Beyond T2 with three-electron density matrices: 1,3,5-triazine (C₃H₃N₃) with C1–H1 at 2.2 Å, (8e, 8o)

The model geometry is planar D3h, with these bond lengths in Å: C1–N1, C1–N3, C2–N1, C2–N2, C3–N2, C3–N3 1.32; C1–H1, C2–H2, C3–H3 1.08. Angle: N3–C1–N1 125°. From there C1–H1 is set to 2.2 Å, the pieces moving rigidly. H is the Coulomb Hamiltonian of 8 electrons in the 8 natural orbitals of a ¹A₁ CASSCF/6-31G solution, with 17 inner orbitals (10 a₁, 7 b₂) kept full. This finite model is defined by its integrals in double precision, and its lower bounds say nothing about the continuum.

Orbitals (C2v labels; main atomic weights):
1 (b₁): π(C–N); C2/C3 2p 36%, N1/N3 2p 31%, N2 2p 20%
2 (a₂): π(C2–N1, C3–N3); N1/N3 2p 57%, C2/C3 2p 43%
3 (b₁): π(C–N); N2 2p 35%, C1 2p 31%, N1/N3 2p 22%
4 (a₁): σ(C1–H1); H1 1s 49%, C1 2p 34%
5 (a₁): σ*(C1–H1); H1 1s 51%, C1 2p 30%
6 (b₁): π*(C–N); C1 2p 41%, N2 2p 26%, C2/C3 2p 16%
7 (a₂): π*(C2–N1, C3–N3); C2/C3 2p 57%, N1/N3 2p 43%
8 (b₁): π*(C–N); C2/C3 2p 36%, N1/N3 2p 31%, N2 2p 19%

The determinant Φ with occupations |22220000⟩ lies at −278.3214 hartree. E is H's lowest singlet eigenvalue, in millihartree (mEh) from there, and −E will be called the correlation energy. How much of the gap that the two-electron conditions leave do the four three-electron conditions close, and which of them matter?

Energy bounds are rounded outwards (lower ones down, upper ones up). The gaps and percentages that follow come from the printed numbers, except the last sentence's shares, which are rounded to add up to 100%.

⟨H⟩ is linear in the one- and two-electron density matrices (the moments), so its minimum under conditions that every state obeys is a lower bound, here certified in interval arithmetic. The minimizing moments are called the optimum. With annihilators a, occupations n = a†a and their total N, ⟨B†B⟩ ≥ 0 for any linear combination B of monomials aa (D), a†a† (Q) or a†a (G). For aaa (T1) or a†aa (T2), the three-electron terms cancel in ⟨B†B + BB†⟩ ≥ 0. The moments are spin-invariant, and obey the sum rules ⟨X(N − 8)⟩ = ⟨XS_z⟩ = 0 for X = 1 or a†a.

Full CI (492 ¹A₁ functions) gives a state Ψ with the leading weights |22220000⟩ 0.730, |22202000⟩ 0.139, |21120110⟩ 0.026, |22020200⟩ 0.018, |20220020⟩ 0.018, |12120101⟩ 0.012. Ψ proves E ≤ −175.3819 and is numerically exact, so a lower bound's gap to that is its own slack. With two-electron moments alone:
conditions | E ≥ | gap | gap over −E | seconds
DQG | −198.0 | 22.6181 | 13% | 0.2
DQG+T1 | −183.09 | 7.7081 | 4.4% | 0.4
DQG+T1+T2 | −176.483 | 1.1011 | 0.63% | 2.3

T1 and T2 each ask only that a sum of two squares be positive. With three-electron moments as further unknowns, each square can be held positive alone: ⟨B†B⟩ ≥ 0 for B of type aaa (D3) and a†a†a† (Q3), which add up to T1, and a†aa (E3) and a†a†a (F3), which add up to T2. The sum rules, now also with X = a†a†aa, tie the 56 electron triples to the 28 pairs. The unknowns grow from 352 to 4,488, and the new conditions are matrices of these sizes, by spatial symmetry.
operators | a₁ | a₂ | b₁ | b₂
D3, Q3, spin 1/2 | 42 | 42 | 52 | 32
D3, Q3, spin 3/2 | 14 | 14 | 12 | 16
E3, F3, spin 1/2 | 128 | 128 | 160 | 96
E3, F3, spin 3/2 | 56 | 56 | 64 | 48

Each line below adds some of them to DQG+T1+T2. An eigenvalue is the least value of a condition's mean square over B with coefficients of norm 1, and the last column has those below −10⁻⁵ of the conditions left out, at the optimum found. That optimum is uncertified. Its three-electron moments do not enter ⟨H⟩ and need not be unique, so one violated inequality can sometimes be mended at no cost, even where the whole condition cannot.
added | E ≥ | gap over −E | share of the DQG+T1+T2 gap closed | seconds | eigenvalues
D3 and Q3 | −176.471 | 0.62% | 1.1% | 91 | E3 −0.0086, F3 −0.0089
E3 | −175.846 | 0.26% | 58% | 89 | D3 −0.00016, Q3 −0.0019, F3 −0.0029
F3 | −175.869 | 0.28% | 56% | 86 | D3 −0.0018, Q3 −0.00012, E3 −0.0027
E3 and F3 | −175.584 | 0.12% | 82% | 99 | D3 −0.00004, Q3 −0.00006
all four | −175.5790 | 0.11% | 82% | 116 | –

With D3 and Q3, the optimum violates F3, for example on orbitals 2 [π(C2–N1, C3–N3)], 3 [π(C–N)], 5 [σ*(C1–H1)], 6 [π*(C–N)] and 7 [π*(C2–N1, C3–N3)]. Take B₁ = a†₃↑a†₅↓a₇↓ and B₂ = a†₂↑a†₅↓a₆↓.
rounded mean of | Ψ | optimum
B₁†B₁ = (1−n₃↑)(1−n₅↓)n₇↓ = n₇↓ − n₃↑n₇↓ − n₅↓n₇↓ + n₃↑n₅↓n₇↓ | 0.0035 | 0.0001
B₂†B₂ = (1−n₂↑)(1−n₅↓)n₆↓ | 0.0035 | −0.0003
B₁†B₂ = −(1−n₅↓)a†₂↑a†₇↓a₆↓a₃↑ | −0.0014 | −0.0016
The last column's −0.0003 for B₂ is already impossible, and the cross term makes it worse. For B = B₁ + B₂, ⟨B†B⟩ = 0.0001 − 0.0003 − 2×0.0016 = −0.0034, against 0.0042 in Ψ. T2 lets this pass, because the optimum's ⟨BB†⟩ is about 0.30, which makes up for it. Imposing this 2×2 block alone gains next to nothing.

With E3, the optimum violates F3, for example on orbitals 2 [π(C2–N1, C3–N3)], 3 [π(C–N)], 4 [σ(C1–H1)], 5 [σ*(C1–H1)] and 6 [π*(C–N)]. Take B₁ = a†₅↑a†₅↓a₂↓, B₂ = a†₄↑a†₄↓a₂↓ and B₃ = a†₂↑a†₃↓a₆↓.
rounded mean of | Ψ | optimum
B₁†B₁ = n₂↓(1−n₅↑)(1−n₅↓) = n₂↓ − n₂↓n₅↑ − n₂↓n₅↓ + n₂↓n₅↑n₅↓ | 0.7884 | 0.7875
B₂†B₂ = n₂↓(1−n₄↑)(1−n₄↓) | 0.1506 | 0.1506
B₃†B₃ = (1−n₂↑)(1−n₃↓)n₆↓ | 0.0026 | 0.0026
B₁†B₂ = n₂↓a†₄↑a†₄↓a₅↓a₅↑ | −0.3444 | −0.3442
B₁†B₃ = a†₂↓a₅↓a₅↑a†₂↑a†₃↓a₆↓ = −a†₂↑a†₂↓a†₃↓a₆↓a₅↓a₅↑ | 0.0003 | 0.0009
B₂†B₃ = a†₂↓a₄↓a₄↑a†₂↑a†₃↓a₆↓ = −a†₂↑a†₂↓a†₃↓a₆↓a₄↓a₄↑ | −0.0001 | 0.0012
For B = 3B₁ + 7B₂ − 4B₃, the last column gives ⟨B†B⟩ = 9×0.7875 + 49×0.1506 + 16×0.0026 − 42×0.3442 − 24×0.0009 − 56×0.0012 = −0.0367, against 0.0502 in Ψ. T2 lets this pass, because the optimum's ⟨BB†⟩ is about 16, which makes up for it. Imposing this 3×3 block alone gains next to nothing.

With F3, the optimum violates E3, for example on orbitals 1 [π(C–N)], 4 [σ(C1–H1)], 5 [σ*(C1–H1)], 6 [π*(C–N)] and 7 [π*(C2–N1, C3–N3)]. Take B₁ = a†₇↓a₄↓a₄↑, B₂ = a†₇↓a₅↓a₅↑ and B₃ = a†₁↓a₇↑a₆↓.
rounded mean of | Ψ | optimum
B₁†B₁ = n₄↑n₄↓(1−n₇↓) = n₄↑n₄↓ − n₄↑n₄↓n₇↓ | 0.7883 | 0.7873
B₂†B₂ = n₅↑n₅↓(1−n₇↓) | 0.1505 | 0.1505
B₃†B₃ = (1−n₁↓)n₆↓n₇↑ | 0.0009 | 0.0010
B₁†B₂ = (1−n₇↓)a†₄↑a†₄↓a₅↓a₅↑ | −0.3444 | −0.3443
B₁†B₃ = a†₄↑a†₄↓a₇↓a†₁↓a₇↑a₆↓ = −a†₁↓a†₄↑a†₄↓a₇↓a₇↑a₆↓ | −0.0003 | −0.0001
B₂†B₃ = a†₅↑a†₅↓a₇↓a†₁↓a₇↑a₆↓ = −a†₁↓a†₅↑a†₅↓a₇↓a₇↑a₆↓ | 0.0001 | −0.0011
For B = 3B₁ + 7B₂ + 5B₃, the last column gives ⟨B†B⟩ = 9×0.7873 + 49×0.1505 + 25×0.0010 − 42×0.3443 − 30×0.0001 − 70×0.0011 = −0.0554, against 0.0249 in Ψ. T2 lets this pass, because the optimum's ⟨BB†⟩ is about 24, which makes up for it. Imposing this 3×3 block alone gains next to nothing.

The optima can be compared with Ψ. In this selection, n with no arrow counts both spins, and S is an orbital's spin.
rounded mean of | Ψ | all four | DQG+T1+T2 | DQG
n₁ | 1.953 | 1.953 | 1.952 | 1.940
n₂ | 1.896 | 1.895 | 1.893 | 1.884
n₃ | 1.888 | 1.887 | 1.884 | 1.873
n₄ | 1.672 | 1.672 | 1.672 | 1.664
n₅ | 0.328 | 0.328 | 0.328 | 0.336
n₆ | 0.112 | 0.113 | 0.115 | 0.127
n₇ | 0.104 | 0.105 | 0.107 | 0.115
n₈ | 0.047 | 0.047 | 0.048 | 0.061
a†₅↑a†₅↓a₄↓a₄↑ | −0.363 | −0.363 | −0.362 | −0.364
a†₇↑a†₇↓a₂↓a₂↑ | −0.149 | −0.149 | −0.149 | −0.143
a†₆↑a†₆↓a₃↓a₃↑ | −0.149 | −0.149 | −0.149 | −0.145
S₂·S₆ | −0.022 | −0.022 | −0.023 | −0.026
S₆·S₈ | −0.011 | −0.011 | −0.011 | −0.009

So −175.5790 ≤ E ≤ −175.3819. The three-electron conditions divide the gap by about 1.1011/0.1971 = 5.6, for 50 times the run time. What is left is the sum of the certificate's squares in Ψ. In the one found, before rounding, E3 holds 52%, F3 holds 44% and the others 4%.